Is Seidl's plan optimal for four electrons with a softened Coulomb repulsion?

On a continuous line, the unit cells from x = 0 to 8 have constant densities ρ = A 0.2, B 0.3, C 0.5, D 0.7, E 0.9, F 0.6, G 0.5, H 0.3. Pairs at distance d repel with w = 1/√(d² + 2.25). V is the least mean repulsion of any plan, a joint distribution of the 4 positions with density ρ.

Bounds on V are rounded outwards (lower ones down, upper ones up), and percentages come from the printed numbers. Numbers after “at least” are rounded down, and those after “within” up, as is the constant κ.

With ∫xρ = 17.1 and ∫x²ρ ≈ 87.13, the mean d² of a pair is at most (2/3)(87.13 − 292.41/4) ≈ 9.35, which would need a fixed centre of mass. As w is falling and convex in d², V ≥ 1.761.

The running totals of ρ are 0.2, 0.5, 1, 1.7, 2.6, 3.2, 3.7, 4. Seidl's plan puts particles where they reach t, t + 1, t + 2 and t + 3, for t uniform in (0, 1), moving linearly through
t | positions | repulsion, at the unrounded positions
0 | 0, 3, 4.33, 5.67 | 2.010
0.2 | 1, 3.29, 4.56, 6 | 2.128
0.5 | 2, 3.71, 4.89, 6.6 | 2.225
0.6 | 2.2, 3.86, 5, 6.8 | 2.229
0.7 | 2.4, 4, 5.17, 7 | 2.227
1 | 3, 4.33, 5.67, 8 | 2.128
Integrating over t gives V ≤ 2.16278. The plan would be optimal if w were convex in d, but w is concave below d ≈ 1.06. The tangent at d = 1.91 stays under w down to 0, and using it on that stretch makes w convex and gives V ≥ 2.14482. The two differ because neighbours come within 1.15.

A plan on cell centres becomes a continuous one, with the same distances, when all particles slide together across their cells. This one gives V ≤ 2.209:
probability | cells | d | repulsion, rounded
0.1 | ADEF | 3, 4, 5, 1, 2, 1 | 0.2981 + 0.2341 + 0.1916 + 0.5547 + 0.4000 + 0.5547 = 2.2332
0.1 | ADEG | 3, 4, 6, 1, 3, 2 | 0.2981 + 0.2341 + 0.1617 + 0.5547 + 0.2981 + 0.4000 = 1.9467
0.3 | BDEG | 2, 3, 5, 1, 3, 2 | 0.4000 + 0.2981 + 0.1916 + 0.5547 + 0.2981 + 0.4000 = 2.1425
0.1 | CDFF | 1, 3, 3, 2, 2, 0 | 0.5547 + 0.2981 + 0.2981 + 0.4000 + 0.4000 + 0.6667 = 2.6176
0.1 | CDFH | 1, 3, 5, 2, 4, 2 | 0.5547 + 0.2981 + 0.1916 + 0.4000 + 0.2341 + 0.4000 = 2.0785
0.1 | CEEG | 2, 2, 4, 0, 2, 2 | 0.4000 + 0.4000 + 0.2341 + 0.6667 + 0.4000 + 0.4000 = 2.5008
0.2 | CEFH | 2, 3, 5, 1, 3, 2 | 0.4000 + 0.2981 + 0.1916 + 0.5547 + 0.2981 + 0.4000 = 2.1425

For a lower bound, take any plan and round each coordinate up or down at random, independently and without bias, to a mesh of spacing h. That adds a variance of h²/6 on average, so if w″ ≤ κ the repulsion rises by at most κh²/6 for each pair, or κh² in all. Here w″ peaks at d² = 3.375, and κ = 0.06 suffices. Whatever the plan, each cell's weight goes equally to its ends, giving node occupations m. So for any potential u on the nodes, the rounded plan costs at least the mesh bound, Σmu + min(repulsion − Σu), minimized over all their configurations. For h = 1, with an optimal u rounded:
x = 0, 1, 2, 3, 4, 5, 6, 7, 8: m = 0.1, 0.25, 0.4, 0.6, 0.8, 0.75, 0.55, 0.4, 0.15; u = 0, 0.185, 0.425, 0.724, 0.847, 0.794, 0.639, 0.34, 0.132
Rounded down, Σmu is 2.431 and the minimum is −0.2639, with particles at 3, 4, 5 and 8.

Finer meshes, with upper bounds from sliding plans across cells of side h (the best of which stands for V in gap/V), give
h | nodes | mesh bound | κh², rounded up | V ≥ | V ≤ | gap/V | time
1 | 9 | 2.167 | 0.060 | 2.107 | 2.209 | 4.7% | 0.01 s
1/2 | 17 | 2.1643 | 0.0150 | 2.1493 | 2.1748 | 1.2% | 0.02 s
1/4 | 33 | 2.1629 | 0.0038 | 2.1591 | 2.1657 | 0.31% | 0.09 s
1/8 | 65 | 2.16284 | 0.00094 | 2.16190 | 2.16352 | 0.075% | 0.5 s
1/16 | 129 | 2.16279 | 0.00024 | 2.16255 | 2.16296 | 0.019% | 7 s

The best of these bounds are 2.16255 ≤ V ≤ 2.16278, so Seidl's plan is within 0.011%, but not proved optimal. Changing the range in w = 1/√(d² + s), and taking the better of the mesh h = 1/8 and the bounds from Seidl's plan:
s | V ≥ | V ≤ | Seidl's plan | which is
0.25 | 2.7101 | 2.7102 | 2.7102 | optimal, as the tangent at d = 0.64 leaves w unchanged at all its distances
1 | 2.44573 | 2.44626 | 2.44626 | within 0.022%, but not proved optimal
6.25 | 1.6927 | 1.6934 | 1.6986 | too high by at least 0.30%
20.25 | 1.1378 | 1.1381 | 1.1447 | too high by at least 0.57%